Barta bounds for the 7gπ level of SiF²²⁺ at R = 0.5

An electron in ℝ³ has H = −½Δ − 14/r_A − 9/r_B in atomic units, with A and B fixed 0.5 apart. With ξ = (r_A+r_B)/0.5 and η = (r_B−r_A)/0.5, 7gπ is ρe^(iφ)f(ξ)g(η), in cylindrical ρ and φ, where f has 2 nodes and g has 3 nodes. We enclose its energy E without any integral.

Bounds are rounded outwards (lower ones down, upper ones up). Gaps come from the printed bounds.

For E = −8p², 2r_Ar_B(H−E) acts on fg as the sum of
X = −(ξ²−1)∂² − 4ξ∂ + p²(ξ²−1) − 11.5ξ and Y = −(1−η²)∂² + 4η∂ + p²(1−η²) − 2.5η.
X's third eigenvalue α and Y's fourth β grow with p and cancel at 7gπ, so α + β ≥ 0 at some p proves E ≥ −8p². Barta's inequality, applied between the nodes, keeps them within the ranges of Xf/f and Yg/g for trial functions with the right numbers of nodes. These ratios have poles unless Xf and Yg vanish at the nodes.

From below, take p = 0.8321, t = (ξ−1)/(ξ+1) in [0,1), and f = (ξ+1)^(4.9103) e^(−0.8321ξ)h(t). Then Xf/f has the term (1.6642×6.9103 − 11.5)ξ ≥ 0.00012126, and the rest is −17.9923 − 29.0213t − [t(1−t)²h″ + (2 + 4.4922t − 9.8206t²)h′]/h. Put h = (t−0.63776)(t−0.78831)exp(∫v dt) with v ≈ 2.0117 − 0.8947t, which makes Xf vanish at 0.63776 and 0.78831. That makes the rest
−16.3426 − 11.1090t + 21.0261t² − 16.3590t³ + 5.2003t⁴ − 0.8004t⁵,
whose turning and end values are −16.3426 at t = 0, −18.3854 at 0.50, −18.2792 at 0.83 and −18.3845 at 1. Adding the ξ term's 0.00012126, α ≥ −18.386.
Put g = (η+0.62)(η−0.0628)(η−0.6909)exp(∫v dη) with v = ℓ + (η+0.62)(η−0.0628)(η−0.6909)(−0.0002), where ℓ ≈ 0.2500 + 0.0580η − 0.0025η² has the least degree that makes Yg vanish at −0.62, 0.0628 and 0.6909. Then Yg/g = 0.6924 − 2.5η − 0.6924η² − (1−η²)(0.1206 + 0.0240η + 0.0015η² − 0.0004η³ − (2×10⁻⁵)η⁴ + (1×10⁻⁶)η⁵ + (4×10⁻⁸)η⁶) + 4η(0.2500 + 0.0581η − 0.0025η² − 0.0002η³) − (−17.8194 − 1.5263η − 0.3485η² + 0.0150η³ + 0.0012η⁴), the last bracket coming from differentiating the factor (η+0.62)(η−0.0628)(η−0.6909). That is
18.3913 + 0.0022η + 0.0074η² − 0.0006η³ − 0.0005η⁴ − 0.0004η⁵ − (2×10⁻⁵)η⁶ + (1×10⁻⁶)η⁷ + (4×10⁻⁸)η⁸,
whose turning and end values are 18.3970 at η = −1, 18.3911 at −0.15 and 18.3994 at 1. So β ≥ 18.391, α + β ≥ 0.005, and E ≥ −8(0.8321)² ≥ −5.540. Here and below, coefficients are shown rounded, but each step and value uses the exact ones.

From above, take p = 0.825, and f = (ξ+1)^(4.969) e^(−0.825ξ)h(t). Then Xf/f has the term (1.65×6.969 − 11.5)ξ ≤ −0.00115, and the rest is −18.1369 − 29.6600t − [t(1−t)²h″ + (2 + 4.638t − 9.938t²)h′]/h. Put h = (t−0.6446)(t−0.7913)exp(∫v dt) with v ≈ 2.9922 − 2.2632t, which makes Xf vanish at 0.6446 and 0.7913. That makes the rest
−18.4910 − 11.7118t + 43.5814t² − 52.3381t³ + 23.7877t⁴ − 5.1220t⁵,
whose turning and end values are −18.4910 at t = 0, −19.4727 at 0.20, −18.4113 at 0.66 and −20.2937 at 1. Adding the ξ term's −0.00115, α ≤ −18.412.
Put g = (η+0.62)(η−0.063)(η−0.691)exp(∫v dη) with v ≈ 0.2510 + 0.0592η − 0.0045η², which makes Yg vanish at −0.62, 0.063 and 0.691. Then Yg/g = 0.6806 − 2.5η − 0.6806η² − (1−η²)(0.1222 + 0.0207η + 0.0012η² − 0.0005η³ + (2×10⁻⁵)η⁴) + 4η(0.2510 + 0.0592η − 0.0045η²) − (−17.8152 − 1.5412η − 0.3537η² + 0.0270η³)
= 18.3736 + 0.0246η + 0.0307η² − 0.0239η³ + 0.0012η⁴ − 0.0005η⁵ + (2×10⁻⁵)η⁶,
whose turning and end values are 18.4053 at η = −1, 18.3696 at −0.30 and 18.4057 at 1. So β ≤ 18.406, α + β ≤ −0.006, and E ≤ −8(0.825)² ≤ −5.445.

At p = 0.8321, α's floor −18.386 becomes −20.81 with the node 0.63776 at 0.62776, −31.23 with the node 0.63776 at 0.64776, −52.22 with the node 0.78831 at 0.77831 and −24.89 with the node 0.78831 at 0.79831. At p = 0.8321, β's floor 18.391 becomes 15.33 with the node −0.62 at −0.67, 12.17 with the node −0.62 at −0.57, 15.19 with the node 0.0628 at 0.0128, 15.00 with the node 0.0628 at 0.1128, 10.55 with the node 0.6909 at 0.6409, 14.32 with the node 0.6909 at 0.7409 and 18.391 without the coefficient −0.0002. Without (ξ+1)^(4.9103), Xf/f would fall like −8.1716ξ and give no bound.

Tuning p, the nodes and the polynomials in the two exponents, of the listed degrees in t and η, gives these bounds on E. It starts from a fit to the finite-difference results below. The slack is how far the floors lie under α and β at the true p.
degrees | lower | upper | gap/(−E) | slack under α, β | time
2, 3 | −5.538 | −5.453 | 1.5% | 0.08, 0.0002 | 0.1 s
2, 4 | −5.538 | −5.453 | 1.5% | 0.08, 2×10⁻⁵ | 90 ms
3, 5 | −5.524 | −5.503 | 0.38% | 0.01, <10⁻⁶ | 0.1 s
3, 6 | −5.524 | −5.503 | 0.38% | 0.01, <10⁻⁶ | 0.1 s
4, 7 | −5.5226 | −5.5199 | 0.049% | 0.004, <10⁻⁶ | 0.1 s
5, 9 | −5.52194 | −5.52113 | 0.015% | 0.0007, <10⁻⁶ | 0.2 s
6, 11 | −5.52186 | −5.52170 | 0.0029% | 0.0003, <10⁻⁶ | 0.3 s

Finite differences, uncertified, give E ≈ −5.52180 and α = −β ≈ −18.39, with f vanishing at t ≈ 0.639 and 0.789 and g vanishing at η ≈ −0.620, 0.063 and 0.691.